A ring of 21 squares around 1/2 of a flux quantum

· A B · · ·
· C D E F ·
G H ○ I J K
L M N O P ·
Q R S T U ·

A flux f = 1/2 threads the hole ○, and the lettered unit squares are field-free, with Neumann walls. Bound the lowest eigenvalue λ₁ of the continuum magnetic Laplacian.

Bounds, including those on the difference between two levels, are rounded outwards (lower ones down, upper ones up). Gaps and that difference come from the printed bounds.

For an upper bound, let ψ have constant modulus, and let its phase change only across the strips from the hole to the outside: BD, GH and NS of length 2; IJK of length 3. They add like resistors, to Σ1/length = 11/6, so λ₁ ≤ π²/(21×11/6) ≤ 0.257.

From below, split ψ into its means on the squares and a remainder, which costs at least π². That gives 1/λ₁ ≤ 1/a + 1/π², where a is the lowest level of the squares' graph Laplacian, with the phase π on MN and RS. Less 0.0584, that matrix has these Gaussian pivots:

square | neighbours | diagonal | pivot
A | B C | 1.9416 | 1.942
B | A D | 1.9416 | 1.427
C | A D H | 2.9416 | 2.241
D | B C E | 2.9416 | 1.414
E | D F I | 2.9416 | 2.234
F | E J | 1.9416 | 1.494
G | H L | 1.9416 | 1.942
H | C G M | 2.9416 | 1.612
I | E J O | 2.9416 | 2.321
J | F I K P | 3.9416 | 2.512
K | J | 0.9416 | 0.543
L | G M Q | 2.9416 | 2.254
M | H L N R | 3.9416 | 2.501
N | M O S | 2.9416 | 2.542
O | I N P T | 3.9416 | 2.933
P | J O U | 2.9416 | 1.588
Q | L R | 1.9416 | 1.333
R | M Q S | 2.9416 | 1.255
S | N R T | 2.9416 | 1.239
T | O S U | 2.9416 | 1.352
U | P T | 1.9416 | 0.0011

All 21 are positive, so a > 0.0584 and λ₁ ≥ 0.0580. On Crouzeix–Raviart triangles of diameter h:

h | edges | Liu's bound | linear Ritz | gap/Ritz | time
1 | 139 | 0.0650 | 0.0870 | 25% | 20 ms
1/2 | 530 | 0.0709 | 0.0798 | 11% | 30 ms
1/4 | 2068 | 0.0734 | 0.0770 | 4.7% | 70 ms
1/8 | 8168 | 0.0744 | 0.0759 | 2.0% | 0.4 s

Given Liu's bound on a higher level, Lehmann–Goerisch with quartic elements encloses two.

f | graph bound | given | λ₁ | λ₂ | strips' bound
1/10 | 0.00314 | λ₃ ≥ 0.384 | 0.003967 to 0.003969 | 0.2784 to 0.2785 | 2π²/1925 ≤ 0.0103
1/5 | 0.0123 | λ₃ ≥ 0.427 | 0.01569 to 0.01570 | 0.2320 to 0.2321 | 8π²/1925 ≤ 0.0411
3/10 | 0.0272 | λ₃ ≥ 0.465 | 0.03451 to 0.03452 | 0.1865 to 0.1866 | 18π²/1925 ≤ 0.0923
2/5 | 0.0457 | λ₃ ≥ 0.492 | 0.05839 to 0.05841 | 0.1461 to 0.1462 | 32π²/1925 ≤ 0.165
9/20 | 0.0542 | λ₃ ≥ 0.5 | 0.06973 to 0.06974 | 0.1306 to 0.1307 | 81π²/3850 ≤ 0.208
1/2 | 0.0580 | λ₃ ≥ 0.502 | 0.07516 to 0.07517 | 0.1238 to 0.1239 | 2π²/77 ≤ 0.257

At f = 1/2 they avoid crossing by 0.0486 to 0.0488, and the lower quartic state has these probabilities, in percent and uncertified:

   · <0.1  0.1    ·    ·    ·
   ·  0.3  0.4  2.8  4.9    ·
 3.4  2.4    ○  5.1  6.2  7.1
 5.0  5.2  6.4  7.0  7.5    ·
 6.2  6.5  7.3  7.9  8.3    ·